Low levels of a Coulomb-plus-logarithmic potential for charmonium, bounded by tangent power laws

In the continuum in three dimensions, H = −0.625∇² + V(r), in GeV and GeV⁻¹, for two quarks of mass 1.6, with V(r) = −0.1/r + 0.6 ln r. A level (n,ℓ) has n radial nodes and angular momentum ℓ. Bound (0,0), (0,1), (1,0), (1,1), (0,3), (2,0), (1,2), (2,1) and (3,0), with errors relative to each level's kinetic energy.

Bounds are rounded outwards (lower ones down, upper ones up). Errors and gaps come from the printed numbers.

Here V′ = 0.1/r² + 0.6/r is positive, and V″ = −0.2(1 + 3r)/r³. If V is a convex function of h(r), each tangent c + a h lies below V and bounds every level from below, by min–max. Concavity gives upper bounds. Any contact radius t is valid. The tables round the best t, and give the tangent's a and c, the level in the potential a h, and the bound that results. Errors are measured from the middle of the node count's intervals, in the last table.

For h = −1/r, rV″ + 2V′ = 0.6/r is positive, so V is convex in h. Then a = 0.1 + 0.6t and c = 0.6(1 + ln(t)). The Coulomb levels give E ≥ c − 0.4a²/N², with N = n + ℓ + 1. This is best where t³V′ = 0.1t + 0.6t² equals 1.25N².
level | N | t | a | c | level of a h | lower | error
(0,0) | 1 | 1.36 | 0.9160 | 0.7845 | −0.3356 | 0.448 | 36%
(0,1) | 2 | 2.8 | 1.780 | 1.21777 | −0.31684 | 0.900 | 20%
(1,0) | 2 | 2.8 | 1.780 | 1.21777 | −0.31684 | 0.900 | 58%
(1,1) | 3 | 4.2 | 2.620 | 1.46105 | −0.30508 | 1.155 | 40%
(0,3) | 4 | 5.7 | 3.520 | 1.6443 | −0.3098 | 1.334 | 10%
(2,0) | 3 | 4.2 | 2.620 | 1.46105 | −0.30508 | 1.155 | 66%
(1,2) | 4 | 5.7 | 3.520 | 1.6443 | −0.3098 | 1.334 | 30%
(2,1) | 4 | 5.7 | 3.520 | 1.6443 | −0.3098 | 1.334 | 50%
(3,0) | 4 | 5.7 | 3.520 | 1.6443 | −0.3098 | 1.334 | 70%

For h = r², rV″ − V′ = −0.3/r² − 1.2/r is negative, so V is concave in h. Then a = 0.05(1 + 6t)/t³ and c = 0.15(−1/t − 2 + 4 ln(t)). The oscillator gives E ≤ c + M√(0.625a), with M = 4n + 2ℓ + 3. This is best where t³V′ = 0.1t + 0.6t² equals 0.3125M².
level | M | t | a | c | level of a h | upper | error
(0,0) | 3 | 2.1 | 0.07343 | 0.0737 | 0.6427 | 0.717 | 44%
(0,1) | 5 | 3.5 | 0.025656 | 0.4088 | 0.6331 | 1.042 | 25%
(1,0) | 7 | 5 | 0.01240 | 0.6357 | 0.6162 | 1.252 | 52%
(1,1) | 9 | 6.4 | 0.007515 | 0.7903 | 0.6168 | 1.408 | 41%
(0,3) | 9 | 6.4 | 0.007515 | 0.7903 | 0.6168 | 1.408 | 14%
(2,0) | 11 | 7.9 | 0.0049083 | 0.9211 | 0.6093 | 1.531 | 54%
(1,2) | 11 | 7.9 | 0.0049083 | 0.9211 | 0.6093 | 1.531 | 33%
(2,1) | 13 | 9.3 | 0.003531 | 1.0219 | 0.6107 | 1.633 | 46%
(3,0) | 15 | 10.7 | 0.002661 | 1.1081 | 0.6117 | 1.720 | 55%

For h = ln r, rV″ + V′ = −0.1/r² is negative, so V is concave in h. Then a = 0.1/t + 0.6 and c = −0.1(1 + ln(t))/t. By scaling, E ≤ c + a[ε − ½ ln(1.6a)], where ε is a node-count bound for −∇² + ln r.
level | ε | t | a | c | level of a h | upper | error
(0,0) | 1.0444 | 1.68 | 0.6595 | −0.0904 | 0.6711 | 0.581 | 3.5%
(0,1) | 1.6412 | 3.1 | 0.632258 | −0.06875 | 1.03401 | 0.9653 | 0.96%
(1,0) | 1.8475 | 3.8 | 0.626316 | −0.06145 | 1.15646 | 1.0951 | 3.0%
(1,1) | 2.151 | 5.2 | 0.619231 | −0.050936 | 1.334837 | 1.2840 | 1.3%
(0,3) | 2.2842 | 6 | 0.6166667 | −0.046529 | 1.412729 | 1.36620 | 0.26%
(2,0) | 2.2897 | 6 | 0.616667 | −0.04653 | 1.41612 | 1.3696 | 2.4%
(1,2) | 2.3875 | 6.7 | 0.614925 | −0.04332 | 1.47313 | 1.4299 | 0.77%
(2,1) | 2.491 | 7.4 | 0.613514 | −0.04056 | 1.53395 | 1.4934 | 1.2%
(3,0) | 2.5958 | 8.2 | 0.612195 | −0.03786 | 1.59547 | 1.5577 | 2.0%

A validated node count gives the true levels. They are shown with the gap between the best bounds above, the uncertified kinetic energy and mean radius, and the local power 1 + rV″/V′ there:
level | E between | envelope gap | ⟨T⟩ | ⟨r⟩ | power
(0,0) | 0.5691 and 0.5692 | 40% | 0.336 | 1.90 | −0.08
(0,1) | 0.96224 and 0.96225 | 21% | 0.318 | 3.35 | −0.05
(1,0) | 1.08565 and 1.08566 | 61% | 0.318 | 4.42 | −0.04
(1,1) | 1.27987 and 1.27988 | 41% | 0.312 | 5.88 | −0.03
(0,3) | 1.365408 and 1.365409 | 10% | 0.309 | 6.24 | −0.03
(2,0) | 1.36224 and 1.36225 | 69% | 0.312 | 6.95 | −0.02
(1,2) | 1.42753 and 1.42754 | 31% | 0.309 | 7.33 | −0.02
(2,1) | 1.48955 and 1.48956 | 52% | 0.309 | 8.42 | −0.02
(3,0) | 1.55156 and 1.55157 | 72% | 0.309 | 9.50 | −0.02

Of the eight steps between these levels in order of energy, the envelopes prove (0,0) < (0,1) and (1,0) < (1,1). Convexity in −1/r itself (Baumgartner–Grosse–Martin) puts (1,0) above (0,1), (2,0) above (1,1), (1,2) above (0,3), (2,1) above (1,2) and (3,0) above (2,1), in fact by 0.12, 0.082, 0.062, 0.062 and 0.062. Concavity in r² puts (1,1) below (0,3) and (2,0) below (1,2), in fact by 0.086 and 0.065.